A ladder of bounds on the lowest ¹Σ⁺, ³Σ⁺, ³Π and ¹Π levels of BeHe⁴⁺ at R = 1.25 bohr

Two electrons move in the continuum around fixed nuclei: Be and He are a distance R apart, where R = 1.25. In atomic units Ĥ = h₁ + h₂ + 1/r₁₂, with h = −∇²/2 − 4/r_Be − 2/r_He. Energies omit the nuclear repulsion, 8/1.25 = 6.4. The point group is C∞v, of whose rotations about the z axis only multiples of 45° are used to sort the states. In each of the sectors ¹Σ⁺ (totally symmetric), ³Σ⁺, ³Π (transforming like x) and ¹Π, the levels are E₀ ≤ E₁ ≤ …, with each multiplet counted once. Enclose E₀.

Bounds are rounded outwards (lower ones and ρ down, upper ones up). Percentage gaps come from the printed numbers.

The simplest bound unites the centres. With the hydrogen-like g_A = −∇²/2 − 6/r_A, h = (2/3)g_Be + (1/3)g_He, so dropping the repulsion and filling each g's shells gives at least −36 for singlets (1s²) and −22.5 for triplets (1s 2s). The states of h below −0.87 are counted by the eigenvalues above 1 of its Birman–Schwinger kernel. Expanding that in 1300 Sturmians, with a bound on the rest, shows that eigenvalue number 31 is at most 0.97, so there are only 30: 10×σ + 6×π + 3×δ + φ. Gaussian orbitals |i⟩ approximate those, and 7×σ + 4×π + δ more allow for correlation. Bounds on their residuals prove h ≥ Σ eᵢ|i⟩⟨i| − 0.87(1 − P), where P projects on all 47. These are the main ones used below, with their radius about the centre of charge, their mean inverse distance from each kind of centre (which shows where they sit) and their e:

orbital | √⟨r²⟩ | ⟨1/r_Be⟩ | ⟨1/r_He⟩ | e
1σ | 0.586 | 3.98 | 0.82 | −9.621
2σ | 0.990 | 1.02 | 2.15 | −5.060
1π | 1.22 | 1.07 | 0.77 | −3.391
3σ | 1.60 | 1.07 | 0.53 | −3.001
4σ | 1.5 | 0.94 | 1.04 | −2.464
5σ | 2.3 | 0.55 | 0.74 | −2.060
2π | 1.9 | 0.66 | 0.71 | −2.050
3π | 2.7 | 0.53 | 0.43 | −1.656
4π | 3.1 | 0.39 | 0.40 | −1.159

¹Σ⁺ has 17·18/2 (σ⊗σ) + 10·11/2 (π⊗π) + 4·5/2 (δ⊗δ) + 1·2/2 (φ⊗φ) = 219 configurations. ³Σ⁺ has 17·16/2 (σ⊗σ) + 10·9/2 (π⊗π) + 4·3/2 (δ⊗δ) = 187 configurations. ³Π has 17·10 (σ⊗π) + 10·4 (π⊗δ) + 4·1 (δ⊗φ) = 214 configurations. ¹Π has 17·10 (σ⊗π) + 10·4 (π⊗δ) + 4·1 (δ⊗φ) = 214 configurations. Without repulsion a configuration has its bare energy, the sum of its e. A state with an electron outside P is only known to lie above −9.621 − 0.87 = −10.491, a ceiling on every bound from these orbitals. Bazley's projection restores part of the repulsion: by Cauchy–Schwarz, 1/r₁₂ is at least the operator that is (Q r₁₂ Q)⁻¹ on a set Q of configurations and 0 elsewhere, so that replacement lowers every level.

Alone in Q, a configuration is lifted by 1/⟨r₁₂⟩, which is less than its true ⟨1/r₁₂⟩, while the others stay at their bare energies. The lowest few are:

sector | configuration | bare | ⟨r₁₂⟩ | bare + 1/⟨r₁₂⟩ | ⟨1/r₁₂⟩
¹Σ⁺ | (1σ)² | −9.621 − 9.621 = −19.242 | 0.5521 | −17.43 | 2.48
¹Σ⁺ | 1σ 2σ | −9.621 − 5.060 = −14.681 | 1.237 | −13.87 | 1.04
¹Σ⁺ | 1σ 3σ | −9.621 − 3.001 = −12.622 | 1.361 | −11.89 | 1.03
¹Σ⁺ | 1σ 4σ | −9.621 − 2.464 = −12.085 | 1.501 | −11.42 | 0.940
³Σ⁺ | 1σ 2σ | −9.621 − 5.060 = −14.681 | 1.299 | −13.91 | 0.873
³Σ⁺ | 1σ 3σ | −9.621 − 3.001 = −12.622 | 1.400 | −11.91 | 0.851
³Σ⁺ | 1σ 4σ | −9.621 − 2.464 = −12.085 | 1.536 | −11.43 | 0.813
³Σ⁺ | 1σ 5σ | −9.621 − 2.060 = −11.681 | 2.333 | −11.25 | 0.509
³Π | 1σ 1π | −9.621 − 3.391 = −13.012 | 1.241 | −12.21 | 0.963
³Π | 1σ 2π | −9.621 − 2.050 = −11.671 | 1.890 | −11.14 | 0.637
³Π | 1σ 3π | −9.621 − 1.656 = −11.277 | 2.519 | −10.88 | 0.501
³Π | 1σ 4π | −9.621 − 1.159 = −10.780 | 2.972 | −10.44 | 0.392
¹Π | 1σ 1π | −9.621 − 3.391 = −13.012 | 1.164 | −12.15 | 1.12
¹Π | 1σ 2π | −9.621 − 2.050 = −11.671 | 1.880 | −11.14 | 0.669
¹Π | 1σ 3π | −9.621 − 1.656 = −11.277 | 2.507 | −10.88 | 0.539
¹Π | 1σ 4π | −9.621 − 1.159 = −10.780 | 2.972 | −10.44 | 0.394

With Q made of all configurations of the lowest orbitals (25 s in all), each sector's first two levels are bounded as follows:

orbitals | size of Q in ¹Σ⁺ | E₀ ≥ | E₁ ≥ | size of Q in ³Σ⁺ | E₀ ≥ | E₁ ≥ | size of Q in ³Π | E₀ ≥ | E₁ ≥ | size of Q in ¹Π | E₀ ≥ | E₁ ≥
1 | 1 | −17.431 | −14.681 | 0 | −14.681 | −12.622 | 0 | −13.012 | −11.671 | 0 | −13.012 | −11.671
2 | 3 | −17.403 | −13.843 | 1 | −13.912 | −12.622 | 0 | −13.012 | −11.671 | 0 | −13.012 | −11.671
4 | 4 | −17.397 | −13.842 | 1 | −13.912 | −12.622 | 2 | −12.206 | −11.671 | 2 | −12.154 | −11.671
5 | 7 | −17.362 | −13.838 | 3 | −13.906 | −12.085 | 3 | −12.201 | −11.671 | 3 | −12.154 | −11.671
7 | 16 | −17.347 | −13.802 | 10 | −13.882 | −11.902 | 5 | −12.200 | −11.671 | 5 | −12.152 | −11.671
13 | 22 | −17.344 | −13.801 | 13 | −13.881 | −11.900 | 18 | −12.172 | −11.125 | 18 | −12.115 | −11.116
18 | 47 | −17.332 | −13.794 | 34 | −13.876 | −11.881 | 36 | −12.170 | −11.122 | 36 | −12.115 | −11.112
30 | 83 | −17.325 | −13.790 | 63 | −13.873 | −11.874 | 81 | −12.163 | −11.108 | 81 | −12.104 | −11.098
39 | 138 | −17.272 | −13.766 | 112 | −13.859 | −11.851 | 140 | −12.138 | −11.092 | 140 | −12.068 | −11.079
47 | 219 | −17.062 | −13.716 | 187 | −13.836 | −11.830 | 214 | −12.114 | −11.079 | 214 | −12.034 | −11.062

For a normalized ψ of K symmetrized correlated Gaussians, λ = ⟨Ĥ⟩ is an upper bound and r = (Ĥ − λ)ψ is the residual. If λ < ρ ≤ E₁, then (Ĥ − E₀)(Ĥ − ρ) ≥ 0, which gives Temple's E₀ ≥ λ − ‖r‖²/(ρ − λ). Even with half its kinetic energy, h is certified to stay above −18.6. So with T the electrons' kinetic energy and any s > 0, Ĥ + c ≥ (T + s)/2 for c = 37.2 + s/2. Dividing the product by Ĥ + c discounts the residual's short wavelengths, and gives the weighted bound E₀ ≥ λ − μ(ρ + c)/(ρ − λ) for a certified μ ≥ 2⟨r|(T + s)⁻¹|r⟩. Both norms are rounded up far enough to cover the rounding of λ.

¹Σ⁺ has ρ = −13.716, s = 10 and c = 42.2:

K | λ | ‖r‖² | μ | Temple's bound | weighted bound | seconds
2 | −16.555 | 119 | 0.725 | −58.5 | −23.830 | 0.05
4 | −16.806 | 83.2 | 0.216 | −43.8 | −18.798 | 0.08
8 | −16.896 | 42.5 | 0.0506 | −30.3 | −17.350 | 0.1
16 | −16.9163 | 19.4 | 0.00848 | −22.98 | −16.9918 | 0.3
32 | −16.91977 | 7.52 | 0.000875 | −19.27 | −16.92755 | 0.6
64 | −16.920113 | 3.24 | 6.45×10⁻⁵ | −17.94 | −16.920687 | 1.8
128 | −16.9201368 | 1.43 | 4.44×10⁻⁶ | −17.367 | −16.9201763 | 5.8

In the last row ρ − λ = 3.2041368, so the weighted bound subtracts 4.44×10⁻⁶·28.484/3.2041368 ≤ 0.0000395.

³Σ⁺ has ρ = −11.83, s = 10 and c = 42.2:

K | λ | ‖r‖² | μ | Temple's bound | weighted bound | seconds
4 | −13.674 | 58.5 | 0.242 | −45.4 | −17.660 | 0.07
8 | −13.780 | 38.6 | 0.0778 | −33.6 | −14.992 | 0.1
16 | −13.818 | 24.0 | 0.0201 | −25.9 | −14.126 | 0.3
32 | −13.8276 | 8.96 | 0.00249 | −18.32 | −13.8655 | 0.6
64 | −13.82867 | 3.82 | 0.000222 | −15.74 | −13.83205 | 1.7
128 | −13.828757 | 1.43 | 2.13×10⁻⁵ | −14.545 | −13.829081 | 5.8
256 | −13.8287639 | 0.964 | 3.52×10⁻⁶ | −14.312 | −13.8288174 | 18

In the last row ρ − λ = 1.9987639, so the weighted bound subtracts 3.52×10⁻⁶·30.37/1.9987639 ≤ 0.0000535.

³Π has ρ = −11.079, s = 10 and c = 42.2 (its Gaussians also reach ³Φ, which Bazley's bound puts above −10.491):

K | λ | ‖r‖² | μ | Temple's bound | weighted bound | seconds
4 | −12.001 | 51.5 | 0.161 | −67.9 | −17.436 | 0.08
8 | −12.078 | 26.8 | 0.0414 | −39.0 | −13.368 | 0.2
16 | −12.101 | 13.7 | 0.00967 | −25.6 | −12.396 | 0.4
32 | −12.1054 | 7.63 | 0.00129 | −19.54 | −12.1446 | 0.9
64 | −12.10594 | 2.69 | 0.000187 | −14.73 | −12.11161 | 2.3
128 | −12.106012 | 1.63 | 3.24×10⁻⁵ | −13.70 | −12.106994 | 7.9
256 | −12.106023 | 1.42 | 1.02×10⁻⁵ | −13.49 | −12.106333 | 28

In the last row ρ − λ = 1.027023, so the weighted bound subtracts 1.02×10⁻⁵·31.121/1.027023 ≤ 0.000310.

¹Π has ρ = −11.062, s = 10 and c = 42.2 (its Gaussians also reach ¹Φ, which Bazley's bound puts above −10.491):

K | λ | ‖r‖² | μ | Temple's bound | weighted bound | seconds
4 | −11.911 | 51.7 | 0.157 | −72.9 | −17.670 | 0.2
8 | −11.983 | 22.0 | 0.0412 | −35.9 | −13.376 | 0.4
16 | −12.007 | 16.5 | 0.0114 | −29.5 | −12.383 | 0.7
32 | −12.0123 | 7.49 | 0.00156 | −19.90 | −12.0635 | 1.5
64 | −12.01296 | 2.52 | 0.000215 | −14.67 | −12.02000 | 3.7
128 | −12.01304 | 1.62 | 3.82×10⁻⁵ | −13.72 | −12.01430 | 11
256 | −12.013051 | 1.19 | 1.32×10⁻⁵ | −13.27 | −12.013484 | 31

In the last row ρ − λ = 0.951051, so the weighted bound subtracts 1.32×10⁻⁵·31.138/0.951051 ≤ 0.000433.

Here are the lower bounds together. In brackets is each one's gap to the best upper bound, relative to the ionization energy (the ion's ground energy, from a separate trial function, less this level's upper bound: −9.620 + 16.920 = 7.300 for ¹Σ⁺, −9.620 + 13.828 = 4.208 for ³Σ⁺, −9.620 + 12.106 = 2.486 for ³Π, −9.620 + 12.013 = 2.393 for ¹Π).

method | ¹Σ⁺ | ³Σ⁺ | ³Π | ¹Π
united centres | −36 (261%) | −22.5 (206%) | −22.5 (418%) | −36 (1002%)
bare | −19.242 (32%) | −14.681 (20%) | −13.012 (36%) | −13.012 (42%)
Bazley, one configuration | −17.431 (7.0%) | −13.912 (2.0%) | −12.207 (4.1%) | −12.154 (5.9%)
Bazley, 47 orbitals | −17.062 (1.9%) | −13.836 (0.17%) | −12.114 (0.32%) | −12.034 (0.88%)
Temple | −17.367 (6.1%) | −14.312 (11%) | −13.49 (56%) | −13.27 (53%)
weighted | −16.9201763 (0.00054%) | −13.8288174 (0.0013%) | −12.106333 (0.012%) | −12.013484 (0.018%)
E₀ ∈ | [−16.9201763, −16.9201368] | [−13.8288174, −13.8287639] | [−12.106333, −12.106023] | [−12.013484, −12.013051]

³Σ⁺ − ¹Σ⁺ is in [3.0913194, 3.0914124], and the first row whose bound on ³Σ⁺ proves that order is "bare". ³Π − ¹Σ⁺ is in [4.8138038, 4.8141533], and the first row whose bound on ³Π proves that order is "bare". ¹Π − ¹Σ⁺ is in [4.9066528, 4.9071253], and the first row whose bound on ¹Π proves that order is "bare". Adding 6.4 for the centres puts ¹Σ⁺ above −10.521, at least 3.076 above separated ground-state Be²⁺ + He²⁺ (at most −(4 − 5/16)² ≤ −13.597, by a screened 1s² trial function). Adding 6.4 for the centres puts ³Σ⁺ above −7.429, at least 2.571 above separated ground-state Be³⁺ + He⁺ (−8 − 2 = −10). The lowest triplet is ³Σ⁺, as the same methods give ³Π ≥ −12.106333, ³Δ ≥ −10.901 and at least −10.491 in every other sector. The last trial functions have these means, which are not bounds (Σ runs over the electrons, and equivalent centres are averaged):

state | kinetic energy | r₁₂ | 1/r₁₂ | Σ1/r_Be | Σ1/r_He
¹Σ⁺ | 13.456 | 0.632 | 2.155 | 7.290 | 1.685
³Σ⁺ | 11.002 | 1.36 | 0.826 | 4.921 | 2.986
³Π | 9.660 | 1.41 | 0.845 | 4.866 | 1.573
¹Π | 9.647 | 1.43 | 0.882 | 4.852 | 1.567